Landau levels with both Rashba and Dresselhaus coupling

An electron in the continuum plane has H = ½π² + (σ_xπ_y − σ_yπ_x) + 0.8(σ_xπ_x − σ_yπ_y), with π = p + 0.25(−y, x) for a field B = 0.5, Pauli matrices σ and ħ = m = e = 1. With n the Landau index, the parity (−1)ⁿσ_z is conserved. Enclose E, the second Landau level of parity +1.

Bounds, including intermediate ones, are rounded outwards (lower ones down, upper ones up). Relative gaps and percentages come from the printed numbers.

The state (n, σ_z) has energy ½(n + ½). The Rashba term joins (n, ↑) to (n + 1, ↓), with the squared element 2·0.5·1²(n + 1) = (n + 1). The Dresselhaus term joins (n, ↓) to (n + 1, ↑), with 0.64(n + 1). The sector is a chain with energies aᵢ and bonds bᵢ from i to i + 1:
i | n, spin | aᵢ | bᵢ²
0 | 0, ↑ | 0.25 | 1
1 | 1, ↓ | 0.75 | 1.28
2 | 2, ↑ | 1.25 | 3
3 | 3, ↓ | 1.75 | 2.56
4 | 4, ↑ | 2.25 | 5
5 | 5, ↓ | 2.75 | 3.84
6 | 6, ↑ | 3.25 | 7
7 | 7, ↓ | 3.75 | 5.12
8 | 8, ↑ | 4.25 | 9
9 | 9, ↓ | 4.75 | 6.4
10 | 10, ↑ | 5.25 | 11
11 | 11, ↓ | 5.75 | 7.68
12 | 12, ↑ | 6.25 | 13
13 | 13, ↓ | 6.75 | 8.96

Cutting the chain gives upper bounds. For lower bounds, Cauchy–Schwarz trades each bond b of the tail for shifts −w and −b²/w of its two sites. If the tail then stays above ε, there are at most as many levels below ε as negative pivots dᵢ = aᵢ − ε − bᵢ²/dᵢ₊₁.

Keep 6 sites, with w alternating between 2.1 and 2.5 from b₅ on. Site 6 becomes 3.25 − 2.5 − 3.84/2.1 ≥ −1.08, and site 7 becomes 3.75 − 2.1 − 7/2.5 ≥ −1.15. Every two sites these rise by 0.39 and 0.20. At ε = −1.16:
  d₅ = 3.91 − 2.1 ≈ 1.81
  d₄ = 3.41 − 5/1.81 ≈ 0.6476
  d₃ = 2.91 − 2.56/0.6476 ≈ −1.043
  d₂ = 2.41 + 3/1.043 ≈ 5.29
  d₁ = 1.91 − 1.28/5.29 ≈ 1.67
  d₀ = 1.41 − 1/1.67 ≈ 0.81
With one negative pivot, E ≥ −1.16. The plain cut at ε = −0.50 has
  d₅ = 3.25
  d₄ = 2.75 − 5/3.25 ≈ 1.2115
  d₃ = 2.25 − 2.56/1.2115 ≈ 0.137
  d₂ = 1.75 − 3/0.137 ≈ −20.15
  d₁ = 1.25 + 1.28/20.15 ≈ 1.314
  d₀ = 0.75 − 1/1.314 ≈ −0.011
With two negative pivots, E ≤ −0.50.

Keep 12 sites, with w alternating between 1.6 and 2.2 from b₁₁ on. Site 12 becomes 6.25 − 2.2 − 7.68/1.6 ≥ −0.7500, and site 13 becomes 6.75 − 1.6 − 13/2.2 ≥ −0.7591. Every two sites these rise by 0.20 and 0.091. At ε = −0.8819:
  d₁₁ = 6.6319 − 1.6 ≈ 5.0319
  d₁₀ = 6.1319 − 11/5.0319 ≈ 3.94584702
  d₉ = 5.6319 − 6.4/3.94584702 ≈ 4.00994153
  d₈ = 5.1319 − 9/4.00994153 ≈ 2.88747825
  d₇ = 4.6319 − 5.12/2.88747825 ≈ 2.8587265
  d₆ = 4.1319 − 7/2.8587265 ≈ 1.6832572
  d₅ = 3.6319 − 3.84/1.6832572 ≈ 1.3506087
  d₄ = 3.1319 − 5/1.3506087 ≈ −0.5701345
  d₃ = 2.6319 + 2.56/0.5701345 ≈ 7.12207
  d₂ = 2.1319 − 3/7.12207 ≈ 1.710674
  d₁ = 1.6319 − 1.28/1.710674 ≈ 0.883657
  d₀ = 1.1319 − 1/0.883657 ≈ 0.00024
With one negative pivot, E ≥ −0.8819. The plain cut at ε = −0.8742 has
  d₁₁ = 6.6242
  d₁₀ = 6.1242 − 11/6.6242 ≈ 4.46362212
  d₉ = 5.6242 − 6.4/4.46362212 ≈ 4.19038687
  d₈ = 5.1242 − 9/4.19038687 ≈ 2.976426947
  d₇ = 4.6242 − 5.12/2.976426947 ≈ 2.904016676
  d₆ = 4.1242 − 7/2.904016676 ≈ 1.7137455223
  d₅ = 3.6242 − 3.84/1.7137455223 ≈ 1.383493927
  d₄ = 3.1242 − 5/1.383493927 ≈ −0.48983827
  d₃ = 2.6242 + 2.56/0.48983827 ≈ 7.850415
  d₂ = 2.1242 − 3/7.850415 ≈ 1.7420546
  d₁ = 1.6242 − 1.28/1.7420546 ≈ 0.889435
  d₀ = 1.1242 − 1/0.889435 ≈ −0.00011
With two negative pivots, E ≤ −0.8742.

In exact arithmetic, with gaps relative to the cyclotron energy 0.5:
sites | first w | lower | upper | relative gap | seconds
2 | 1.8 | −1.6 | 1.6 | 6.4 | 0.02
3 | 2 | −1.4 | 0.7 | 4.2 | 0.02
4 | 1.7 | −1.4 | 0.0 | 2.8 | 0.03
5 | 2.3 | −1.23 | −0.27 | 1.9 | 0.04
6 | 2.1 | −1.16 | −0.50 | 1.3 | 0.04
8 | 1.9 | −0.91 | −0.73 | 0.36 | 0.03
10 | 1.7 | −0.886 | −0.842 | 0.088 | 0.04
12 | 1.6 | −0.8819 | −0.8742 | 0.015 | 0.03
15 | 2.2 | −0.88137 | −0.88107 | 6.0e-4 | 0.04
18 | 1.5 | −0.8813444 | −0.8813408 | 7.2e-6 | 0.04
22 | 1.5 | −0.8813441258 | −0.8813441212 | 9.2e-9 | 0.04

The eigenstate's weights on sites 0 to 11 are about 0.1511, 0.1935, 0.0844, 0.0049, 0.0396, 0.1082, 0.1463, 0.1251, 0.0765, 0.0426, 0.0172 and 0.0073, with the rest further along (uncertified). The unrounded weights of all sites give ⟨σ_z⟩ ≈ 0.035. Second-order perturbation theory from site 1 gives 0.75 + 1/0.5 − 1.28/0.5 ≈ 0.190, which is above the best upper bound by 214% of 0.5.

The first three levels of each parity:
parity | level | lower | upper
+1 | 1 | −1.37240 | −1.37239
+1 | 2 | −0.88135 | −0.88134
+1 | 3 | −0.40089 | −0.40088
−1 | 1 | −1.37135 | −1.37134
−1 | 2 | −0.87064 | −0.87063
−1 | 3 | −0.36060 | −0.36059
The ground level has parity +1, and the first gap lies between 0.00104 and 0.00106.